Delsarte–Yudin bounds for 33 particles on the sphere S⁷ with the flat-topped repulsion exp(−(r/1.2)⁸)

N = 33 classical particles lie on the unit sphere in ℝ⁸, and r is the chord between two. The energy E sums exp(−(r/1.2)⁸) over all 528 pairs, and E₀ is its minimum. Particles may coincide.

Bounds are rounded outwards (lower ones down, upper ones up). Gaps and the slack on the trial come from the printed bounds.

Write exp(−(r/1.2)⁸) as f(t), with t = x·y = 1 − r²/2. The zonal polynomials of S⁷ are P₁ = t, P₂ = (8t² − 1)/7, P₃ = (10t³ − 3t)/7, P₄ = (40t⁴ − 20t² + 1)/21, P₅ = (56t⁵ − 40t³ + 5t)/21, … By the addition theorem, each structure factor S_k = 1 + (2/33) Σ_pairs P_k(t) is a sum of squares. For h = Σ c_k P_k,
E = 544.5 c₀ − 16.5 h(1) + Σ_pairs (f − h) + 16.5 Σ_(k≥1) c_k S_k,
so E₀ ≥ 544.5 c₀ − 16.5 h(1) if h ≤ f and c₁, c₂, … ≥ 0. Numerically f = 0.203 + 0.715 P₁ + 0.844 P₂ − 0.0335 P₃ − 0.979 P₄ − 0.598 P₅ + 0.579 P₆ + … The negative P₃ term rules out h = f.

Linear programs find h, and interval arithmetic proves h ≤ f. The dual optimum (uncertified) gives a particle w partners at each contact point t, and its first negative S_k shows the least degree worth trying next.
degree | t (w) with w ≥ 0.01 | f(t) | lower bound | next S_k ≤ −0.002 (k ≤ 14) | seconds
1 | −0.031 (32) | 0.015 | 7.8 | S₂ = −3.5 | 0.05
2 | −1 (2.6), 0.036 (28.9), 1 (0.53) | <10⁻¹², 0.04, 1 | 27.82 | S₃ = −1.5 | 0.02
3 | −1 (2.1), 0 (28.9), 1 (1.1) | <10⁻¹², 0.024, 1 | 29.06 | – | 0.04

The best of 300 descents puts the particles on 16 sites, to within r = 0.02: 2 sites holding 3, 13 sites holding 2 and 1 site holding 1. Pairs of sites lie at t = −1.000 (×1), −0.998 (×7), −0.040 (×1), −0.028 (×12), −0.019 (×1), −0.011 (×12), 0.001 (×60), 0.013 (×12), 0.015 (×1), 0.029 (×12), 0.043 (×1). Its S_k start 0.055, 0.030, 0.21, 5.5, 0.15, 3.5. Its verified energy gives 29.06 ≤ E₀ ≤ 30.17. Relative to the upper bound, the gap is 74% at degree 1, 7.8% at 2 and 3.7% at 3.

A short certificate is exactly
h = 0.0836 + 0.402 P₁ + 0.416 P₂ + 0.098 P₃,
with h ≤ f proved on 16 subintervals. It has h(1) = 0.9996 against f(1) = 1, so E₀ ≥ 29.02. Its slack on the trial is 1.15. From unrounded values, the S_k supply 79.6% of that, including S₁ (31.8%), S₂ (18.3%) and S₃ (29.5%). The table shares out the rest, assigning the trial's pairs to the nearest local minimum of f − h.
t | P₁, P₂, P₃ | f | h | pairs | share of slack
−1 | −1, 1, −1 | <10⁻¹² | −0.0004 | 33 | 2.0%
−9×10⁻⁵ | −9×10⁻⁵, −0.143, 4×10⁻⁵ | 0.0242 | 0.0241 | 476 | 17.7%
1 | 1, 1, 1 | 1.0000 | 0.9996 | 19 | 0.7%

The same h gives E₀ ≥ 0.0418N² − 0.4998N for every N.
N | lower | trial's sites × occupancy | upper
31 | 24.67 | 2×3 + 11×2 + 3×1 | 26.64
32 | 26.80 | 2×3 + 12×2 + 2×1 | 28.51
33 | 29.02 | 2×3 + 13×2 + 1×1 | 30.17
34 | 31.327 | 2×3 + 14×2 | 32.101
35 | 33.71 | 3×3 + 13×2 | 34.76

Must particles come close? If all pairs have r ≥ r₀, h ≤ f is only needed there, and degree 14 gives E ≥ 29.23 for r₀ = 0.1, E ≥ 29.75 for r₀ = 0.2 and E ≥ 30.66 for r₀ = 0.3. The last exceeds the upper bound, so every ground state has a pair with r < 0.3.